The C2–C3 π bond order in cinnoline from density matrices under an energy cap

Cinnoline, C₈H₆N₂, has the SMILES c1ccc2nnccc2c1, whose order numbers its heavy atoms. It is held planar, with these (y, z) in Å: C1 (−0.40, −2.16), C2 (1.02, −2.07), C3 (1.64, −0.85), C4 (0.87, 0.34), N5 (1.54, 1.54), N6 (0.87, 2.66), C7 (−0.49, 2.64), C8 (−1.24, 1.49), C9 (−0.56, 0.26), C10 (−1.17, −1.02). Hydrogens lie on the outer bisectors, with C–H = 1.09 Å. Ĥ is the Coulomb Hamiltonian of 8 of its 10 valence π electrons (60 electrons in all are frozen) in 8 orbitals: π₂² π₃² π₄² π₅² of Hartree–Fock (RHF) in 6-31G, and the lowest 4 of the 5 virtual π combinations closest to the STO-3G space. Its rounded integrals define a finite-basis problem, not the continuum one. Energies are in mEh, with totals counted from E(RHF) = −415.121 Eh. The Fock levels are π₂ −497 (18% each on C1 and N6), π₃ −431 (28% on C8), π₄ −360, π₅ −325, π₆ 118 (24% on N5), π₇ 172 (22% on C7), π₈ 253 (23% on C10) and π₉ 334. Percentages are uncertified weights of orbitals on atoms and, below, of vectors in excitations i → a of the RHF determinant (only the largest are listed).

ψ is the lowest of 1764 ¹A′ states (in Cs), and A is the C2–C3 π bond order, ½(u†v + v†u) summed over spin, for their atomic p_x orbitals u and v. Operators are projected on these states. Atomic orbitals are the valence STO-3G functions, projected on all valence π orbitals, inactive ones included, and Löwdin-orthogonalized. Enclose ⟨A⟩ in ψ by semidefinite programs over the 1108 elements of the one- and two-electron density matrices, given the electron number N, the spin S and an upper bound U on the energy. Bounds are rounded outwards. Widths are taken from the printed bounds; other table entries, intermediate steps and diagnostics use unrounded values.

The one-electron matrix of A has the rounded eigenvalues −0.4, 0 (×6), 0.469, and the frozen electrons add 0.059. Filling the unrounded ones from either end with 4 pairs gives A₋ = −0.75 ≤ A ≤ A₊ = 1. Shell by shell, RHF gives 0.0589 (frozen electrons) + 2×0.1184 (π₂) + 2×0.0892 (π₃) − 2×0.0136 (π₄) + 2×0.1668 (π₅) ≈ 0.780. Every state has ⟨O†O⟩ ≥ 0 for O ~ aa (D), a†a† (Q) and a†a (G), and ⟨O†O + OO†⟩ ≥ 0 for aaa (T1). For O ~ a†a that keep its spin and spatial symmetry, the eigenstate ψ also obeys 28 Brillouin equations ⟨[Ĥ, O]⟩ = 0 (B) and, being the lowest, stability, ⟨[O†, [Ĥ, O]]⟩ ≥ 0 (St). So ⟨A⟩ lies between the extremes of A over all density matrices that pass these tests and have ⟨Ĥ⟩ ≤ U; no gap is needed. With U = −80.85, from full CI, verified dual solutions give these intervals, whose widths are in units of 0.0358, the distance from RHF's 0.7803 to the uncertified true 0.7445:
conditions | largest block | seconds | energy ≥ | ⟨A⟩ | width
D and occupations ≤ 2 | 36 | 1.5 | −1840 | [−0.75, 1.00] | 49
DQ | 36 | 2.0 | −634 | [−0.37, 1.00] | 38
DQG | 64 | 3.4 | −98 | [0.55, 0.87] | 8.9
DQG + B | 64 | 3.9 | −98 | [0.61, 0.82] | 5.9
DQG + T1 | 168 | 12 | −86.8 | [0.64, 0.83] | 5.3
DQG + T1 + B | 168 | 11 | −86.8 | [0.68, 0.79] | 3.1

B removes 34% of the DQG width. It cannot raise the energy bound, since the relaxed set is closed under orbital rotations. T1 takes the distance from that bound to U from 17.15 to 5.95, for which a square-root law predicts a width of 0.32×√(5.95/17.15) ≈ 0.19; it is 0.19. Keeping occupations between 0 and 2, DQG + B gives [0.57, 0.83] without D, [0.59, 0.82] without Q and [−0.35, 0.96] without G.

On states of this N and S, with the squares O†O sorted by O's spin, the DQG certificates read, with rounded multipliers, A − 0.55 ⪰ 0.00577(U − Ĥ) + squares, whose mean in ψ includes 31% from singlet G, 20% from singlet D and 17% from singlet Q; and 0.87 − A ⪰ 0.00327(U − Ĥ) + squares, whose mean in ψ includes 33% from singlet G, 21% from triplet G and 16% from triplet D. DQG's extreme one-electron density matrices (uncertified) differ most in:
element | of A | at the minimum | in ψ | at the maximum
π₅–π₇ | 0.084 | −0.151 | 0.008 | 0.158
π₄–π₆ | 0.068 | −0.117 | 0.007 | 0.148
π₄–π₈ | 0.084 | −0.127 | −0.005 | 0.098
π₃–π₇ | 0.064 | −0.085 | −0.003 | 0.071
The minimum has |⟨[Ĥ, O]⟩| = 63 for the rotation of π₄ into π₈, and a violated doublet T1 condition, led by a(π₄) a(π₄) a(π₇). The maximum has |⟨[Ĥ, O]⟩| = 72 for the rotation of π₄ into π₈, and a violated doublet T1 condition, led by a(π₅) a(π₅) a(π₉).

Looser caps give these intervals, beside the extremes over genuine states under the same cap:
cap U | all ¹A′ states (uncertified) | DQG | DQG + B | DQG + B + St
none | – | [−0.75, 1.00] | [−0.75, 1.00] | [−0.22, 0.98]
0 (RHF) | [0.33, 0.97] | [0.26, 0.98] | [0.38, 0.89] | [0.38, 0.89]
−74.6 (CISD) | [0.64, 0.83] | [0.52, 0.89] | [0.59, 0.83] | [0.59, 0.83]
−80.85 (full CI) | [0.7420, 0.7471] | [0.55, 0.87] | [0.61, 0.82] | [0.61, 0.82]

Under the RHF cap, DQG + B gives a narrower interval than perfect knowledge of which density matrices belong to states would. With no cap, B and St leave 69% of DQG's interval, and B alone 100%.